Building the Kantorovich potential of five electrons on 9 sites of a diamond lattice

A finite lattice model has five electrons, at most one per site. With coordinates in units of 1/√3, the sites are A (4,1,0), B (2,3,0), C (5,0,1), D (3,2,1), E (2,1,2), F (4,3,2), G (3,0,3), H (1,2,3), J (0,1,4). The Coulomb pair energy 120/r is rounded to w = 120, 73, 63, 48, 42, 37, 35 at squared distances r² = 1, 8/3, 11/3, 19/3, 8, 32/3, 35/3. The mean occupations are ρ = A 0.9, B 0.7, C 0.8, D 0.3, E 0.4, F 0.4, G 0.9, H 0.3, J 0.3. A plan is a mixture of configurations (lists of occupied sites) with these means, and V is the least mean repulsion of any plan. No quantum state with these occupations has less.

The pair energies are
   B   C   D   E   F   G   H   J
A 73 120 120  73  73  63  48  37
B     48 120  73  73  48  63  42
C         73  63  63  73  42  35
D            120 120  73  73  48
E                 73 120 120  73
F                     63  63  42
G                         73  63
H                            120

Given any potential u on the sites, call a configuration's repulsion minus its sum of u its net energy. If c is the lowest of the 126 net energies, averaging gives V ≥ c + Σ u_i ρ_i. Start from the Hartree potential Σ_{j≠i} w_ij ρ_j, rounded: u = A 324, B 273, C 303, D 448, E 398, F 321, G 285, H 318, J 244. The lowest is CDEFJ, with c = 710 − 303 − 448 − 398 − 321 − 244 = −1004, so V ≥ −1004 + 1572.2 = 568.2.

If every lowest configuration has at most k electrons in a set S, but ρ(S) > k, raising u on S by δ gains δ(ρ(S) − k), until a fuller configuration ties. Each step scans many sets for an S with a large gain. It lists the configurations that are lowest, then one that ties with them soonest and its present net energy.
1. S = ABCFG has ρ = 3.7 but gets 2 from CDEFJ. CDFGH has 3 there, at 716 − 303 − 448 − 321 − 285 − 318 = −959, so δ = 45. Now u = (369, 318, 348, 448, 398, 366, 330, 318, 244), c = −1094, V ≥ 644.7.
2. S = AG has ρ = 1.8 but gets at most 1 from CDEFJ, CDFGH. ADFGH has 2 there, at 769 − 369 − 448 − 366 − 330 − 318 = −1062, so δ = 32. Now u = (401, 318, 348, 448, 398, 366, 362, 318, 244), c = −1126, V ≥ 670.3.
3. S = BCEGJ has ρ = 3.1 but gets at most 2 from ADFGH, CDFGH. CDFGJ has 3 there, at 653 − 348 − 448 − 366 − 362 − 244 = −1115, so δ = 11. Now u = (401, 329, 359, 448, 409, 366, 373, 318, 255), c = −1148, V ≥ 682.4.
4. S = AC has ρ = 1.7 but gets 1 from CDFGH, CDFGJ. ACDGH has 2 there, at 758 − 401 − 359 − 448 − 373 − 318 = −1141, so δ = 7. Now u = (408, 329, 366, 448, 409, 366, 373, 318, 255), c = −1155, V ≥ 687.3.
5. S = ABC has ρ = 2.4 but gets at most 2 from ACDGH, CDFGH, CDFGJ. ABCEF has 3 there, at 732 − 408 − 329 − 366 − 409 − 366 = −1146, so δ = 9. Now u = (417, 338, 375, 448, 409, 366, 373, 318, 255), c = −1173, V ≥ 690.9.
6. S = ABCDEGJ has ρ = 4.3 but gets 4 from ABCEF, ACDGH. BCDGJ has 5 there, at 623 − 338 − 375 − 448 − 373 − 255 = −1166, so δ = 7. Now u = (424, 345, 382, 455, 416, 366, 380, 318, 262), c = −1201, V ≥ 693.
7. S = ACEGJ has ρ = 3.3 but gets 3 from ABCEF, ACDGH, BCDGJ. ACDGJ has 4 there, at 705 − 424 − 382 − 455 − 380 − 262 = −1198, so δ = 3. Now u = (427, 345, 385, 455, 419, 366, 383, 318, 265), c = −1210, V ≥ 693.9.
8. S = ABCEGHJ has ρ = 4.3 but gets 4 from ABCEF, ACDGH, ACDGJ, ACEFJ, BCDGJ. ABCGH has 5 there, at 651 − 427 − 345 − 385 − 383 − 318 = −1207, so δ = 3. Now u = (430, 348, 388, 455, 422, 366, 386, 321, 268), c = −1222, V ≥ 694.8.
9. S = EG has ρ = 1.3 but gets 1 from ABCEF, ABCGH, ACDGH, ACDGJ, ACEFJ, BCDGJ. ABCEG has 2 there, at 754 − 430 − 348 − 388 − 422 − 386 = −1220, so δ = 2. Now u = (430, 348, 388, 455, 424, 366, 388, 321, 268), c = −1224, V ≥ 695.4.
10. S = CFG has ρ = 2.1 but gets 2 from ABCEF, ABCEG, ABCGH, ABEFG, ACDGH, ACDGJ, ACEFJ, BCDGJ. ABCFG has 3 there, at 697 − 430 − 348 − 388 − 366 − 388 = −1223, so δ = 1. Now u = (430, 348, 389, 455, 424, 367, 389, 321, 268), c = −1226, V ≥ 695.5.

The lowest configurations can now be mixed into ρ, and such a plan attains the bound:
probability | configuration | repulsion | sum of u
0.2 | ABCGH | 73 + 120 + 63 + 48 + 48 + 48 + 63 + 73 + 42 + 73 = 651 | 1877
0.2 | ABEFG | 73 + 73 + 73 + 63 + 73 + 73 + 48 + 73 + 120 + 63 = 732 | 1958
0.1 | ABCEG | 73 + 120 + 73 + 63 + 48 + 73 + 48 + 63 + 73 + 120 = 754 | 1980
0.1 | ABCFG | 73 + 120 + 73 + 63 + 48 + 73 + 48 + 63 + 73 + 63 = 697 | 1923
0.1 | ACDGH | 120 + 120 + 63 + 48 + 73 + 73 + 42 + 73 + 73 + 73 = 758 | 1984
0.1 | ACDGJ | 120 + 120 + 63 + 37 + 73 + 73 + 35 + 73 + 48 + 63 = 705 | 1931
0.1 | ACEFJ | 120 + 73 + 73 + 37 + 63 + 63 + 35 + 73 + 73 + 42 = 652 | 1878
0.1 | BCDGJ | 48 + 120 + 48 + 42 + 73 + 73 + 35 + 73 + 48 + 63 = 623 | 1849
Hence V = 0.2·651 + 0.2·732 + 0.1·754 + 0.1·697 + 0.1·758 + 0.1·705 + 0.1·652 + 0.1·623 = 695.5, which is 90.2 below the mean field, Σ_{i<j} w_ij ρ_i ρ_j = 785.7. Relative to that 90.2, the gap was 141% initially, 28% after step 2, 5.1% after step 5, 0.78% after step 8 and 0.11% after step 9.